Bosons with three-body repulsion on the comb at filling 1/2

Each site of the infinite comb (a backbone of A sites, each with one B site hanging from it) holds any number of bosons, n = b†b. An A site (1/2 of all) has 2 backbone bonds and 1 tooth bond, and a B site has 1 tooth bond.
H = −Σ_backbone K_ij − ¼ Σ_tooth K_ij + Σ u_i, with K_ij = b_i†b_j + h.c. and u = ¼n(n − 1) + (2/3)n(n − 1)(n − 2).
Bound e, the lowest energy per site at mean density ⟨n⟩ = 1/2.

Bounds and percentage ranges are rounded outwards (lower ends down, upper ends up), and the tail's coefficients down. Gaps and other percentages come from the printed numbers.

Anderson's bound writes H as a sum of overlapping cluster Hamiltonians h, each at least its lowest level. A chemical potential handles the density: replacing u by v = u + 1.14n shifts e by 0.57. Each h conserves N = Σ n, so small N can be diagonalized (levels at or near the minimum are rounded down, to certified floors). For the tail of large N, h is bounded by a sum of one-site floors, since ±K_ij ≤ n_i + n_j.
A backbone bond has h = −K₁₂ + (4/9)(v₁ + v₂). On |1, 1⟩, |2, 0⟩ (symmetrized) it is [76/75, −2; −2, 278/225]. For N = 0…4 the lowest levels are 0, −0.493, −0.8787, −0.877, −0.273. For whole n the floor is (8/27)n³ − (7/9)n² − (8/675)n ≥ 2n − 5.0356 on each end, so h ≥ 2N − 10.0712, which is at least −0.0712 from N = 5 on.
A tooth bond, from A to B, has h = −¼K₁₂ + (1/9)v₁ + v₂. On |0, 2⟩, |1, 1⟩, |2, 0⟩ it is [2.78, −¼√2, 0; −¼√2, 19/15, −¼√2; 0, −¼√2, 139/450]. For N = 0…2 the lowest levels are 0, 0.068, 0.188. For whole n the floor is (2/27)n³ − (7/36)n² − (2/675)n ≥ 0.6n − 1.5589 on A and (2/3)n³ − 1.75n² + (148/75)n ≥ 0.6n on B, so h ≥ 0.6N − 1.5589, which is at least 0.2411 from N = 3 on.
So e ≥ −0.57 + 1/2 × (−0.8787) + 1/2 × 0 ≥ −1.010.

For the star of bonds around an A site, let h be 0.62u + 0.71n at the centre, plus the mean of 0.38u + 0.79n − K over its 2 backbone neighbours, plus u + 1.5n − 0.25K for its tooth neighbour. For N = 0…6 the lowest levels are 0, −0.187, −0.3128, −0.3131, −0.166, 0.176, 0.793. For whole n the floor is (31/75)n³ − 1.085n² + (79/600)n ≥ 0.84n − 2.45 on the centre, (19/150)n³ − 0.3325n² + 0.10083n ≥ 0.84n − 1.7951 on each of 2 tips and (2/3)n³ − 1.75n² + (7/3)n ≥ 0.84n on one tip, so h ≥ 0.84N − 6.0402, which is at least −0.1602 from N = 7 on. The stars add up to H with u replaced by u + 1.5n, so e ≥ −0.75 + 1/2 × (−0.3131) ≥ −0.907.

Trial states bound e from above. The best Gutzwiller product of one-site states that was found has probabilities P(0), P(1), … ≈ 0.305, 0.457, 0.215, 0.022, 0.001, <0.001, … with |⟨b⟩| = 0.94 on A, and 0.956, 0.043, 0.001, <0.001, … with |⟨b⟩| = 0.21 on B. From its unrounded amplitudes, on-site energy 0.119 and hopping −0.938 give e ≤ −0.819. Products of clusters of 2 and 1 sites, holding 1/2 of the backbone bonds, give −0.831. Matrix-product states of bond dimension 2, 4, 8 and 12 give −0.854, −0.859, −0.859 and −0.859.

In the table, a cluster's bonds first have equal weights within a class, each with its share of its ends. Then each u, n and bond gets its own weight. The chemical potential is optimized for every entry. Sectors up to the listed N (lower for a row's smaller clusters) are certified one by one, on symmetric states, which hold the lowest level by Perron–Frobenius. A double star is a bond and every bond that touches it. Gaps from the reweighted bounds to −0.859 are relative to T = 0.958, the size of the hopping energy in the matrix-product state.
clusters | sites | N ≤ | states in the largest sector | e ≥ (equal) | e ≥ (reweighted) | gap | seconds
bonds | 2, 2 | 24 | 25 | −1.010 | −0.958 | 10% | 0.3
stars | 4 | 10 | 161 | −0.910 | −0.907 | 5.0% | 0.2
sections 2 sites long | 4 | 10 | 146 | −0.957 | −0.957 | 10% | 0.1
sections 3 sites long | 6 | 15 | 7872 | −0.908 | −0.907 | 5.0% | 3
double stars | 6, 4 | 15 | 7752 | −0.900 | −0.888 | 3.0% | 2

Once averaged over the lattice's symmetries, a state has the same ⟨n⟩, ⟨u⟩ and ⟨K⟩ throughout each class, and reweighting exploits that. The optimum of the equally weighted double stars has these uncertified averages (leaving out a cluster whose bonds' best weights are nearly 0, where any missing share lies):
part | averages | its best share of the class's u or K
α: 2 A sites of degree 3 | ⟨n⟩ = 0.93, ⟨u⟩ = 0.17 | 0.82
β: 2 A sites of degree 1 | ⟨n⟩ = 1.04, ⟨u⟩ = 0.18 | 0.17
γ: 2 B sites of degree 1 | ⟨n⟩ = 0.03, ⟨u⟩ = 0.0001 | 0.87
1 backbone bond α–α | ⟨K⟩ = 1.76 | 0.49
2 backbone bonds α–β | ⟨K⟩ = 1.91 | 0.50
2 tooth bonds α–γ | ⟨K⟩ = 0.34 | 0.99
After reweighting, ⟨u⟩ = 0.18 on A sites, ⟨u⟩ = 0.0001 on B sites, ⟨K⟩ = 1.87 on backbone bonds and ⟨K⟩ = 0.33 on tooth bonds. Leaving the weights of n, of u or of the bonds unoptimized gives −0.895, −0.895 or −0.897. With all weights free, also making equivalent sites agree on every P(n) up to n = 4 gives −0.887. Thus −0.887 ≤ e ≤ −0.859, and the Gutzwiller bound is too high by 4.1% to 7.1% of T.

With the hopping scaled by s, using reweighted double stars:
s | e ≥ | Gutzwiller e ≤ | its largest |⟨b⟩|
1/4 | −0.176 | −0.153 | 0.84
1/2 | −0.406 | −0.363 | 0.90
3/4 | −0.645 | −0.587 | 0.93
5/4 | −1.133 | −1.056 | 0.95
3/2 | −1.380 | −1.295 | 0.96
2 | −1.878 | −1.781 | 0.97
As e is concave in s, the true hopping energy at s = 1 is at least (−1.878 + 0.859)/1 = −1.019 and at most (−0.859 + 0.176)/0.75 < −0.910.